A local energy with a node for a well between two plateaus

(a) A particle on the line has H = −d²/dx² + V with V = 12 tanh⁴x + (1/2) tanh²x − (1/2) tanh x (ħ²/2m = 1). E₀ < E₁ < … are its levels. Bound the excited level E₁.
(b) As in (a), with V = 20 tanh⁴x + (1/2) tanh²x − (1/2) tanh x.
(c) As in (a), with V = 60 tanh⁴x + (1/2) tanh²x − (1/2) tanh x.

Bounds are rounded outwards (lower ones down, upper ones up). Gaps and percentages come from the rounded numbers as printed.

(a) Put t = tanh x ∈ (−1, 1), so that t′ = 1 − t² and V = 12t⁴ + t²/2 − t/2, which tends to 13 on the left and 12 on the right.

Let ξ = P exp(−∫W dx) have one node. States that vanish at ξ's node form a subspace of codimension one, on which Barta's argument works on each side, so E₁ ≥ inf U with U = Hξ/ξ = V + W′ − W² + (2WP′ − P″)/P. W is chosen to cancel the pole, and primes mean d/dx.

Take P = t − 1/30 and W = 2t − 1/10. Then
  2WP′ − P″ = −6t³ + t²/5 + 6t − 1/5 = (6 − 6t²)(t − 1/30)
  V + W′ − W² = 12t⁴ − 11t²/2 − t/10 + 199/100
  U = 12t⁴ − 23t²/2 − t/10 + 799/100
  U − 61/12 = 12t⁴ − 23t²/2 − t/10 + 218/75 = (t − 7/10)²[12(t + 7/10)² + 281/5650] + (594/2825)(t − 13/180)² ≥ 0
so E₁ ≥ 61/12 > 5.083.

Upper bound. The eigenvalues of H on any two-dimensional subspace, its Ritz values, lie above E₀ and E₁ in turn. Take φ = sech²x and the orthogonal χ = tφ. Matrix elements are taken as (g, Hh) = ∫(g′h′ + Vgh). Averaging over the normalized φ², (n + 4)⟨tⁿ⁺¹⟩ = n⟨tⁿ⁻¹⟩, so ⟨t⟩ = 0, ⟨t²⟩ = 1/5, ⟨t³⟩ = 0, ⟨t⁴⟩ = 3/35, ⟨t⁵⟩ = 0 and ⟨t⁶⟩ = 1/21. Then
  (φ, Hφ) = ⟨12t⁴ + 9t²/2 − t/2⟩ = 36/35 + 9/10 = 27/14
  (φ, Hχ) = ⟨12t⁵ + 13t³/2 − t²/2 − 2t⟩ = −1/10
  (χ, Hχ) = ⟨12t⁶ + 19t⁴/2 − t³/2 − 6t² + 1⟩ = 4/7 + 57/70 − 6/5 + 1 = 83/70
  ‖χ‖² = ⟨t²⟩ = 1/5
The Ritz values solve (E − 27/14)(E − 83/14) = 1/20, so E₀ ≤ 55/14 − √(2² + 1/20) = 55/14 − 9√5/10 < 1.917 and E₁ ≤ 55/14 + √(2² + 1/20) = 55/14 + 9√5/10 < 5.942.

So 5.083 ≤ E₁ ≤ 5.942, a gap of 21% of the spacing E₁ − E₀ (4.04). Numerically (uncertified) E₁ ≈ 5.8914. On the same scale the lower bound misses it by 20%, and the upper by 1.3%.

(b) Put t = tanh x ∈ (−1, 1), so that t′ = 1 − t² and V = 20t⁴ + t²/2 − t/2, which tends to 21 on the left and 20 on the right.

Take P = t − 1/30 and W = 7t/3 − 1/9. Then
  2WP′ − P″ = −20t³/3 + 2t²/9 + 20t/3 − 2/9 = (20/3 − 20t²/3)(t − 1/30)
  V + W′ − W² = 20t⁴ − 131t²/18 + t/54 + 188/81
  U = 20t⁴ − 251t²/18 + t/54 + 728/81
  U − 13/2 = 20t⁴ − 251t²/18 + t/54 + 403/162 = 20(t² − 7/20)² + (1/18)(t + 1/6)² + 13/360 ≥ 0
so E₁ ≥ 13/2 = 6.5.

Upper bound. Take φ = sech³x and the orthogonal χ = tφ. Averaging over the normalized φ², (n + 6)⟨tⁿ⁺¹⟩ = n⟨tⁿ⁻¹⟩, so ⟨t⟩ = 0, ⟨t²⟩ = 1/7, ⟨t³⟩ = 0, ⟨t⁴⟩ = 1/21, ⟨t⁵⟩ = 0 and ⟨t⁶⟩ = 5/231. Then
  (φ, Hφ) = ⟨20t⁴ + 19t²/2 − t/2⟩ = 20/21 + 19/14 = 97/42
  (φ, Hχ) = ⟨20t⁵ + 25t³/2 − t²/2 − 3t⟩ = −1/14
  (χ, Hχ) = ⟨20t⁶ + 33t⁴/2 − t³/2 − 8t² + 1⟩ = 100/231 + 11/14 − 8/7 + 1 = 71/66
  ‖χ‖² = ⟨t²⟩ = 1/7
The Ritz values solve (E − 97/42)(E − 497/66) = 1/28, so E₀ ≤ 2273/462 − √((201/77)² + 1/28) < 2.31 and E₁ ≤ 2273/462 + √((201/77)² + 1/28) < 7.54.

So 6.50 ≤ E₁ ≤ 7.54, a gap of 20% of the spacing E₁ − E₀ (5.17). Numerically (uncertified) E₁ ≈ 7.452. On the same scale the lower bound misses it by 18%, and the upper by 1.7%.

(c) Put t = tanh x ∈ (−1, 1), so that t′ = 1 − t² and V = 60t⁴ + t²/2 − t/2, which tends to 61 on the left and 60 on the right.

Take P = t and W = 4t. Then
  2WP′ − P″ = 10t − 10t³ = (10 − 10t²)t
  V + W′ − W² = 60t⁴ − 39t²/2 − t/2 + 4
  U = 60t⁴ − 59t²/2 − t/2 + 14
  U − 81/8 = 60t⁴ − 59t²/2 − t/2 + 31/8 = (t − 1/2)²[60(t + 1/2)² + 1/2] ≥ 0
so E₁ ≥ 81/8 > 10.12.

Upper bound. Take φ = sech⁵x and the orthogonal χ = tφ. Averaging over the normalized φ², (n + 10)⟨tⁿ⁺¹⟩ = n⟨tⁿ⁻¹⟩, so ⟨t⟩ = 0, ⟨t²⟩ = 1/11, ⟨t³⟩ = 0, ⟨t⁴⟩ = 3/143, ⟨t⁵⟩ = 0 and ⟨t⁶⟩ = 1/143. Then
  (φ, Hφ) = ⟨60t⁴ + 51t²/2 − t/2⟩ = 180/143 + 51/22 = 93/26
  (φ, Hχ) = ⟨60t⁵ + 61t³/2 − t²/2 − 5t⟩ = −1/22
  (χ, Hχ) = ⟨60t⁶ + 73t⁴/2 − t³/2 − 12t² + 1⟩ = 60/143 + 219/286 − 12/11 + 1 = 313/286
  ‖χ‖² = ⟨t²⟩ = 1/11
The Ritz values solve (E − 93/26)(E − 313/26) = 1/44, so E₀ ≤ 203/26 − √((55/13)² + 1/44) < 3.58 and E₁ ≤ 203/26 + √((55/13)² + 1/44) < 12.05.

So 10.12 ≤ E₁ ≤ 12.05, a gap of 23% of the spacing E₁ − E₀ (8.41). Numerically (uncertified) E₁ ≈ 11.925. On the same scale the lower bound misses it by 21%, and the upper by 1.5%.